A sum of squares for a multi-spin Ising model in a transverse field on the complete bipartite graph of 3 + 3 sites

Each site has a spin ½ with Pauli matrices X, Y, Z, and a string is a product of these. Enclose the lowest eigenvalue E₀ of
  (a) H = Z₁Z₂Z₄Z₅ + Z₁Z₃Z₄Z₅ + Z₁Z₂Z₄Z₆ + Z₁Z₃Z₄Z₆ + Z₁Z₂Z₅Z₆ + Z₁Z₃Z₅Z₆ + Z₂Z₃Z₄Z₅ + Z₂Z₃Z₄Z₆ + Z₂Z₃Z₅Z₆ − 4X₁ − 4X₂ − 4X₃ − 4X₄ − 4X₅ − 4X₆
  (b) H = −3Z₁Z₂Z₄Z₅ − 3Z₁Z₃Z₄Z₅ − 3Z₁Z₂Z₄Z₆ − 3Z₁Z₃Z₄Z₆ − 3Z₁Z₂Z₅Z₆ − 3Z₁Z₃Z₅Z₆ − 3Z₂Z₃Z₄Z₅ − 3Z₂Z₃Z₄Z₆ − 3Z₂Z₃Z₅Z₆ − X₁ − X₂ − X₃ − X₄ − X₅ − X₆

(a) Giving each term its own lowest eigenvalue, E₀ ≥ −33. The aim is to write the energy as a constant plus squares A†A, whose means cannot be negative. H is unchanged by the site permutations (1 4 2 5 3 6) and (1 2). Average the ground state over the group that these generate, and write ≃ between operators that then have equal means. Then H ≃ 9Z₁Z₂Z₄Z₅ − 24X₁. In A†A, two strings with real coefficients leave a cross term only if they commute, and a relative factor i reverses that. Take
  A₁ = 4 + Z₁Z₃Z₄Z₅ + Z₂Z₃Z₅Z₆ − 4X₃
    A₁² = 34 + 8Z₁Z₃Z₄Z₅ + 8Z₂Z₃Z₅Z₆ − 32X₃ + 2Z₁Z₂Z₄Z₆ ≃ 34 + 18Z₁Z₂Z₄Z₅ − 32X₁
Let W = A₁², and compare it with the energy term by term:
operator | coefficient in W | in 2H
Z₁Z₂Z₄Z₅ | 18 | 18
X₁ | −32 | −48
1 | 34 | 0
So 2H ≃ W − 34 − 16X₁. As ⟨W⟩ ≥ 0 and no string's mean exceeds 1 in size, E₀ ≥ (−34 − 16)/2 = −25.

For an upper bound, take the state with X₁ = X₂ = X₃ = X₄ = X₅ = X₆ = 1. Only products of the fixed strings have nonzero means, so ⟨Z₁Z₂Z₄Z₅⟩ = ⟨Z₁Z₃Z₄Z₅⟩ = ⟨Z₁Z₂Z₄Z₆⟩ = ⟨Z₁Z₃Z₄Z₆⟩ = ⟨Z₁Z₂Z₅Z₆⟩ = ⟨Z₁Z₃Z₅Z₆⟩ = ⟨Z₂Z₃Z₄Z₅⟩ = ⟨Z₂Z₃Z₄Z₆⟩ = ⟨Z₂Z₃Z₅Z₆⟩ = 0. This gives ⟨H⟩ = −4 − 4 − 4 − 4 − 4 − 4 = −24.

Hence −25 ≤ E₀ ≤ −24, a gap of 4.2% of the trial energy's depth below the spectrum's mean (at 0). Numerically (uncertified) E₀ ≈ −24.2571, so the lower bound has 74% of the slack.

(b) Term by term, E₀ ≥ −33. Average as before. Then H ≃ −27Z₁Z₂Z₄Z₅ − 6X₁. Take
  A₁ = 9 − 9Z₁Z₂Z₄Z₆ − X₁ + iZ₁Z₂Y₄Z₆ + iZ₂Y₃Z₅Z₆
    A₁†A₁ = 165 − 162Z₁Z₂Z₄Z₆ − 18X₁ − 18X₄ − 2Y₁Z₂Y₄Z₆ + 2Z₁Y₃Y₄Z₅ ≃ 165 − 162Z₁Z₂Z₄Z₅ − 36X₁
Let W = A₁†A₁:
operator | in W | in 6H
Z₁Z₂Z₄Z₅ | −162 | −162
X₁ | −36 | −36
1 | 165 | 0
So 6H ≃ W − 165. As ⟨W⟩ ≥ 0, E₀ ≥ −55/2 = −27.5.

For an upper bound, take the uniform mixture with Z₁Z₂Z₄Z₅ = Z₁Z₃Z₄Z₅ = Z₂Z₃Z₄Z₅ = Z₁Z₂Z₅Z₆ = 1. Then ⟨Z₁Z₂Z₄Z₆⟩ = ⟨Z₁Z₃Z₄Z₆⟩ = ⟨Z₁Z₃Z₅Z₆⟩ = ⟨Z₂Z₃Z₄Z₆⟩ = ⟨Z₂Z₃Z₅Z₆⟩ = 1, ⟨X₁⟩ = ⟨X₂⟩ = ⟨X₃⟩ = ⟨X₄⟩ = ⟨X₅⟩ = ⟨X₆⟩ = 0. This gives ⟨H⟩ = −3 − 3 − 3 − 3 − 3 − 3 − 3 − 3 − 3 = −27.

Hence −27.5 ≤ E₀ ≤ −27, a gap of 1.9% of the trial energy's depth below the spectrum's mean (at 0). Numerically E₀ ≈ −27.1771, so the lower bound has 65% of the slack.